Lehmann's bounds on two ¹Σ⁺ levels of BHeH⁶⁺ (line with spacings R and 2R, R = 1 bohr)

Two electrons move in the continuum around fixed nuclei: H, He and B lie on a line in that order, with spacings R and 2R, where R = 1. In atomic units Ĥ = h₁ + h₂ + 1/r₁₂, with h = −∇²/2 − 1/r_H − 2/r_He − 5/r_B. Energies omit the nuclear repulsion, 2/1 + 10/2 + 5/3 ≈ 8.667. The point group is C∞v, of whose rotations about the z axis only multiples of 45° are used to sort the states. In the sector ¹Σ⁺ (totally symmetric), the levels are E₀ ≤ E₁ ≤ …, with each multiplet counted once. Enclose the lowest few together.

Energy bounds are rounded outwards (lower ones and ρ down, upper ones up), and certified gaps are rounded up. The height above E₀ and its percentage come from the printed bounds.

The states of h below −2.04 are counted by the eigenvalues above 1 of its Birman–Schwinger kernel. Expanding that in 1518 Sturmians, with a bound on the rest, shows that eigenvalue number 19 is at most 0.953, so there are only 18: 8×σ + 4×π + δ. Gaussian orbitals |i⟩ approximate those, and π + 3×σ more allow for correlation. Bounds on their residuals prove h ≥ Σ eᵢ|i⟩⟨i| − 2.04(1 − P), where P projects on all 23. These are the main ones used below, with their radius about the centre of charge, their mean inverse distance from each kind of centre (which shows where they sit) and their e:

orbital | √⟨r²⟩ | ⟨1/r_H⟩ | ⟨1/r_He⟩ | ⟨1/r_B⟩ | e
1σ | 0.937 | 0.33 | 0.50 | 5.00 | −13.836
2σ | 1.22 | 0.84 | 1.83 | 0.66 | −5.583
3σ | 1.25 | 0.70 | 1.07 | 1.09 | −4.523
4σ | 1.7 | 0.28 | 0.39 | 1.29 | −4.169
5σ | 2.2 | 1.16 | 0.93 | 0.48 | −2.999
6σ | 2.1 | 0.55 | 0.58 | 0.61 | −2.593
7σ | 2.4 | 0.45 | 0.65 | 0.55 | −2.248

Without repulsion a configuration has its bare energy, the sum of its e. A state with an electron outside P is only known to lie above −13.836 − 2.04 = −15.876, a ceiling on every bound from these orbitals. Bazley's projection restores part of the repulsion: by Cauchy–Schwarz, 1/r₁₂ is at least the operator that is (Q r₁₂ Q)⁻¹ on a set Q of configurations and 0 elsewhere, so that replacement lowers every level.

Alone in Q, a configuration is lifted by 1/⟨r₁₂⟩, which is less than its true ⟨1/r₁₂⟩, while the others stay at their bare energies. The lowest few are:

sector | configuration | bare | ⟨r₁₂⟩ | bare + 1/⟨r₁₂⟩ | ⟨1/r₁₂⟩
¹Σ⁺ | (1σ)² | −13.836 − 13.836 = −27.672 | 0.4376 | −25.39 | 3.12
¹Σ⁺ | 1σ 2σ | −13.836 − 5.583 = −19.419 | 1.846 | −18.88 | 0.660
¹Σ⁺ | 1σ 3σ | −13.836 − 4.523 = −18.359 | 1.450 | −17.67 | 1.08
¹Σ⁺ | 1σ 4σ | −13.836 − 4.169 = −18.005 | 1.112 | −17.11 | 1.25
¹Σ⁺ | 1σ 5σ | −13.836 − 2.999 = −16.835 | 2.699 | −16.46 | 0.485
¹Σ⁺ | 1σ 6σ | −13.836 − 2.593 = −16.429 | 2.333 | −16.00 | 0.597
¹Σ⁺ | 1σ 7σ | −13.836 − 2.248 = −16.084 | 2.340 | −15.66 | 0.546

That projection supplies a ρ ≤ Eₙ. Take the lowest n Ritz functions ψ of K correlated Gaussians, with upper bounds λ and residuals r = (Ĥ − λ)ψ. If their matrix of (Ĥ − x)(Ĥ − ρ) has k negative eigenvalues, then at least k levels lie between x and ρ, so Eₙ₋ₖ > x. That is Lehmann's bound. Even with half its kinetic energy, h is certified to stay above −30. So with T the electrons' kinetic energy and any s > 0, Ĥ + c ≥ (T + s)/2 for c = 60 + s/2. Dividing the product by Ĥ + c gives a weighted bound, in which (ρ + c)μ takes the place of ‖r‖² when x is near λ, for a certified μ ≥ 2⟨r|(T + s)⁻¹|r⟩. For comparison, "one by one" estimates the gap from applying that to single functions from the top down, each taking as its ρ the better of the result for the level above and Bazley's bound on it.

¹Σ⁺ has 11·12/2 (σ⊗σ) + 5·6/2 (π⊗π) + 1·2/2 (δ⊗δ) = 82 configurations. With Q made from the lowest orbitals:

orbitals | size of Q | E₀ ≥ | E₁ ≥ | E₂ ≥
1 | 1 | −25.387 | −19.419 | −18.359
2 | 3 | −25.383 | −18.875 | −18.359
3 | 6 | −25.356 | −18.851 | −18.005
5 | 7 | −25.351 | −18.850 | −18.005
8 | 13 | −25.313 | −18.849 | −17.543
12 | 25 | −25.300 | −18.844 | −17.492
18 | 47 | −25.288 | −18.843 | −17.490
21 | 61 | −25.208 | −18.840 | −17.463
23 | 82 | −24.999 | −18.836 | −17.404

Take n = 2, ρ = −17.404, s = 20 and c = 70. In brackets is each Ritz value's gap to its weighted lower bound, with both rounded outwards:

K | λ₀ | λ₁ | seconds
8 | −24.499 (2.700) | −18.672 (6.489) | 0.3
16 | −24.678 (0.401) | −18.772 (2.798) | 0.6
32 | −24.699 (0.041) | −18.817 (0.636) | 1.3
64 | −24.7013 (0.0039) | −18.8261 (0.0646) | 3.7
128 | −24.70154 (0.00036) | −18.8269 (0.0038) | 11
256 | −24.701557 (0.000035) | −18.82697 (0.00064) | 41

At K = 256, the certified gaps compare with the estimates from the matrix's diagonal alone:

level | ‖r‖²/(ρ − λ) | unweighted gap | μ(ρ + c)/(ρ − λ) | weighted gap | one by one
E₀ | 3.28/7.297557 ≈ 0.45 | 0.46 | 4.72×10⁻⁶·52.596/7.297557 ≈ 3.4×10⁻⁵ | 0.000035 | 4.1×10⁻⁵
E₁ | 2.71/1.42297 ≈ 1.9 | 2.0 | 1.70×10⁻⁵·52.596/1.42297 ≈ 0.00063 | 0.00064 | 0.00063

level | leading configurations (uncertified) | best enclosure | height above E₀
E₀ | (1σ)² 99% | [−24.701592, −24.701557] | —
E₁ | 1σ 2σ 95% | [−18.82761, −18.82697] | [5.873947, 5.874622] (±0.0057%)